Weighted cluster bounds for the t–J model on the diamond chain at n = 8/9

Spin-½ electrons move on an infinite one-dimensional lattice with sites A, B and C in each cell, and the operators c are projected so that no site is doubly occupied. Each cell's bonds, with the far end's cell offset in brackets, are A–B, A–C, B–A(1), C–A(1). Coordination numbers are 4 for A, and 2 for B and C.

  H = Σ_bonds [−t T_ij + J(S_i·S_j − (1/4) n_i n_j)],

with T_ij = Σ_σ (c†_iσ c_jσ + h.c.), n_i = n_i↑ + n_i↓ and S_i the spin at i. Here t = 1 and J = 1. There are n = 8/9 electrons per site, or 8/3 per cell, and e is the ground-state energy per site. How well do clusters of 2 to 10 sites bound e from below?

Bounds are rounded outwards (lower ones down, upper ones up). Unless stated otherwise, gaps and percentages come from the printed numbers.

Single bonds. First write H as a sum of two-site operators h.
  4 per cell (1 = A, 2 = B): h = −T_12 + S_1·S_2 − 0.25 n_1 n_2. With N = 0 to 2 electrons the lowest levels are 0, −1 and −1.
The minima add, so e ≥ 4 × (−1)/3 ≥ −1.3334.

Upper bounds come from trial states. Uncorrelated sites, filled at random, have energy −64/243. A Fermi sea with one fixed spin direction on each site in a tripled cell (a net spin of 0.11 per site, densities that differ by up to 0.73 on equivalent sites) gives e ≤ −0.6500. Matrix-product states of bond dimension 16, 40 and 100 give e ≤ −0.8487, −0.8499 and −0.8503. A gap is the distance from a lower bound to −0.8503, relative to the energy −64/243 + 0.8503 ≈ 0.5869 gained over the uncorrelated sites.

Anderson's clusters. Averaging a ground state over the lattice's symmetries keeps its energy and gives equivalent terms equal means. The equivalent sites are B ~ C. So if a cluster operator h has the same total coefficient, for each type of term, as one cell of H − μ Σ n_i, then 3e − (8/3)μ = ⟨h⟩, which is at least the lowest level λ of h over all sectors of particle number and Sᶻ. Each bound has its own best μ, and a cluster's means refer to a mixture of the lowest states of h with the right density. The table gives the lower bound on e when each total is shared equally, and when the shares are optimized. Sites are named by position, so B1 is site B of cell 1.
row | sites | shape | bonds | largest sector | equal weights | optimized | gap | seconds
(a) | A0 B0 C0 | path | 2 | 6 | −1.1112 | −1.1112 | 44% | <0.1
(b) | A0 B0 A1 | path | 2 | 6 | −1.1211 | −1.1211 | 46% | <0.1
(c) | A0 B0 C0 A1 | 4-ring | 4 | 12 | −1.0278 | −1.0278 | 30% | <0.1
(d) | A0 B0 C0 A1 B1 | 4-ring, one dangling site | 5 | 30 | −0.9702 | −0.9317 | 14% | 0.1
(e) | A0 B0 C0 A1 B1 C1 | 4-ring, two dangling sites | 6 | 90 | −0.9263 | −0.8804 | 5.1% | 0.1
(f) | A0 B0 C0 A1 B1 C1 A2 | two 4-rings | 8 | 210 | −0.9326 | −0.8732 | 3.9% | 0.2
(g) | A0 B0 C0 A1 B1 C1 A2 B2 | two 4-rings, one dangling site | 9 | 560 | −0.9248 | −0.8710 | 3.5% | 0.7
(h) | A0 B0 C0 A1 B1 C1 A2 B2 C2 | two 4-rings, two dangling sites | 10 | 1680 | −0.8965 | −0.8643 | 2.4% | 2
(i) | A0 B0 C0 A1 B1 C1 A2 B2 C2 A3 | three 4-rings | 12 | 4200 | −0.9059 | −0.8616 | 1.9% | 3
With equal weights (f) and (i) each lose to some smaller cluster. Optimized, (e) with 6 sites beats every equal-weight row.

Number the sites as listed, from 1. Row (d) has bonds 12 13 24 34 45. Its optimized weights, at μ = 0.33, round to
  h = −1.55(T_12 + T_13)/2 − 1.92(T_24 + T_34)/2 − 0.53 T_45 + 0.54(S_1·S_2 + S_1·S_3)/2 + 2.41(S_2·S_4 + S_3·S_4)/2 + 1.05 S_4·S_5 − 0.29(n_1 n_2 + n_1 n_3)/2 − 0.38(n_2 n_4 + n_3 n_4)/2 − 0.33 n_4 n_5 − 0.55 n_1 + 0.22 n_4 − 0.89(n_2 + n_3)/2 + 0.23 n_5.
With 0, 1, 2, … electrons the lowest levels are about 0.00, −2.08, −3.54, −3.678, −3.680, −3.674. The proved minimum gives e ≥ [−3.6800 + 0.33 × 8/3]/3 ≥ −0.9334. A separate certificate, not shown, has less rounded coefficients, and its own minimum over all particle numbers gives −0.9317.

Row (e) has bonds 12 13 24 34 45 46. Its optimized weights, at μ = 0.42, round to
  h = −0.59(T_12 + T_13)/2 − 2.05(T_24 + T_34)/2 − 1.36(T_45 + T_46)/2 + 0.14(S_1·S_2 + S_1·S_3)/2 + 1.98(S_2·S_4 + S_3·S_4)/2 + 1.88(S_4·S_5 + S_4·S_6)/2 − 0.25(n_1 n_2 + n_1 n_3)/2 − 0.67(n_2 n_4 + n_3 n_4)/2 − 0.08(n_4 n_5 + n_4 n_6)/2 − 0.16 n_1 − 0.26 n_4 − 0.48(n_2 + n_3)/2 − 0.36(n_5 + n_6)/2.
The levels are about 0.00, −2.01, −3.22, −3.55, −3.758, −3.762, −3.763. The proved minimum gives e ≥ [−3.7627 + 0.42 × 8/3]/3 = −0.8809. A separate certificate with less rounded coefficients gives −0.8804.

Row (h) has bonds 12 13 24 34 45 46 57 67 78 79. In its certificate, at μ = 0.33, h is the sum over rows of the coefficient times the average of the operators.
operators | equal share | mean at equal shares (uncertified) | optimized coefficient, rounded
T_ij, total −4:
  T_12, T_13 | 1/5 | 0.0008 | −0.4
  T_24, T_34 | 1/5 | 0.03 | −0.88
  T_45, T_46 | 1/5 | 0.11 | −1.23
  T_57, T_67 | 1/5 | 0.42 | −1.08
  T_78, T_79 | 1/5 | 0.46 | −0.41
S_i·S_j, total 4:
  S_1·S_2, S_1·S_3 | 1/5 | −0.49 | 0.14
  S_2·S_4, S_3·S_4 | 1/5 | −0.39 | 1.08
  S_4·S_5, S_4·S_6 | 1/5 | −0.25 | 1.24
  S_5·S_7, S_6·S_7 | 1/5 | −0.13 | 0.9
  S_7·S_8, S_7·S_9 | 1/5 | −0.13 | 0.64
n_i n_j, total −1:
  n_1 n_2, n_1 n_3 | 1/5 | 0.99 | −0.07
  n_2 n_4, n_3 n_4 | 1/5 | 0.95 | −0.21
  n_4 n_5, n_4 n_6 | 1/5 | 0.81 | −0.33
  n_5 n_7, n_6 n_7 | 1/5 | 0.55 | −0.32
  n_7 n_8, n_7 n_9 | 1/5 | 0.52 | −0.07
n_i on A, total −0.33:
  n_1 | 1/3 | 1.00 | −0.15
  n_4 | 1/3 | 0.96 | −0.09
  n_7 | 1/3 | 0.69 | −0.09
n_i on B and C, total −0.66:
  n_2, n_3 | 1/3 | 0.99 | −0.27
  n_5, n_6 | 1/3 | 0.86 | −0.34
  n_8, n_9 | 1/3 | 0.83 | −0.05
The levels are about 0.00, −1.40, −2.46, −2.94, −3.30, −3.39, −3.460, −3.444, −3.473, −3.472. The proved minimum gives e ≥ [−3.4735 + 0.33 × 8/3]/3 = −0.8645. A separate certificate with less rounded coefficients gives −0.8643. Equal weights let ⟨n_1 n_2⟩ exceed ⟨n_7 n_8⟩ by 0.47, and the optimum brings both to about 0.77.

Reweighting (h) gains 0.0322, or 70% of its gap at equal weights. By the unrounded bounds of separate runs, reweighting only S_i·S_j gives 54% of that gain, only T_ij gives 15%, only n_i gives 10% and only n_i n_j gives 9%. Reweighting all but S_i·S_j gives 36%, all but T_ij gives 87%, all but n_i gives over 99% and all but n_i n_j gives over 99%.

The gap 0.0140 of (h) splits among the terms of H by the difference of their uncertified means:
term | coefficient per site | mean in the bound | in the best trial state | part of the gap
T_ij | −4/3 | 0.1802 | 0.1702 | 0.0133
S_i·S_j | 4/3 | −0.2754 | −0.2743 | 0.0015
n_i n_j | −1/3 | 0.7705 | 0.7733 | −0.0009
These approximate parts add up to 0.0139.

Result: −0.8616 ≤ e ≤ −0.8503, a gap of 1.9%. The lower bound comes from row (i), by a separate certificate that is not shown. The best mean-field energy found, −0.6500, is too high by 0.2003 to 0.2116.